Casimir inequalities for the spin-(½, 1) Heisenberg comb

Each cell n ∈ ℤ has spins aₙ and bₙ of lengths ½ and 1 (ħ = 1), and

H = Σₙ [2 aₙ·aₙ₊₁ + 3 aₙ·bₙ].

Bound the ground-state energy per cell, e, in exact rationals by adding angular momenta.

Bounds and percentage ranges are rounded outwards (lower ends down, upper ends up), but a fraction's decimal after ≈ is rounded to the nearest. The gap and percentages come from the printed bounds.

Averaged over n, let x = ⟨aₙ·aₙ₊₁⟩ and y = ⟨aₙ·bₙ⟩, so that e = 2x + 3y. A block here is two groups of spins, with one coupling inside each and one between them. The pairs in a group of total length A add up to [A(A + 1) − Σs(s + 1)]/2, and groups of lengths A ≥ B have a scalar product in [−B(A + 1), AB]. A block's lowest level is a linear inequality on the means, and a linear program combines these.

Single bonds give x ≥ −3/4 and y ≥ −1, so e ≥ −3/2 − 3 = −9/2 = −4.5.

Blocks of three spins:
- a₁·(b₁ + a₂) ≥ −½×(3/2 + 1), so x + y ≥ −5/4 (the last optimum had −7/4).
Then e = 2(x + y) + y ≥ −5/2 − 1 = −7/2 = −3.5. An optimal point is x = −1/4, y = −1. Such blocks of four, five or six gain nothing in x and y alone.

All two-group blocks of up to six among seven consecutive spins (ordered a₁, b₁, a₂, …), with 10 unknowns, stay at −7/2.

From above, take products of blocks in which two groups at full length are coupled to their least total spin. The projection theorem gives the moments, and a bond between blocks has their product. Periods of 1, 2, 3 and 4 cells were searched.
- Single spins, repeated every two cells: point a₁, b₂ up and b₁, a₂ down. Then x = −1/4 and y = −1/2, so e ≤ −2.
- Pairs, repeated every two cells: couple b₁ with a₁ to total spin ½, pointing up, so that ⟨a₁·b₁⟩ = −1, ⟨bᶻ₁⟩ = 2/3 and ⟨aᶻ₁⟩ = −1/6; likewise b₂ with a₂, pointing down. Then x = −1/36 and y = −1, so e ≤ −55/18 ≈ −3.0556.
- Up to five spins: nothing lower was found.

Numerically, locally translation-invariant density matrices on 9 spins certify e ≥ −3.222 (2 s for the best cluster tried), and a matrix-product state of bond dimension 32 certifies e ≤ −3.211 (1 s). The gap between the rational bounds −7/2 and −55/18 is 0.444, about 14% of |e| ≈ 3.211. By the numerical bounds, the rational lower bound's own error is 62 to 66% of that gap.

The matrix-product state has x = −0.164 and y = −0.961 (uncertified). Its excess over −7/2 is the sum of each inequality's slack times its multiplier:

inequality | slack | multiplier | product
x + y ≥ −5/4 | 0.125 | 2 | 0.250
y ≥ −1 | 0.039 | 1 | 0.039

These products, from the rounded means, add up to 0.289.

With coupling J on the y bonds, e = 2x + Jy. Other blocks then matter too:
- a₂·(a₁ + a₃) ≥ −½×(1 + 1), so x ≥ −1/2.
- a₂·(a₁ + b₂ + a₃) ≥ −½×(2 + 1), so 2x + y ≥ −3/2.

J | optimal x, y | e ≥
0 to 1 | −1/2, −1/2 | −1 − (1/2)J
1 to 8 | −1/4, −1 | −1/2 − J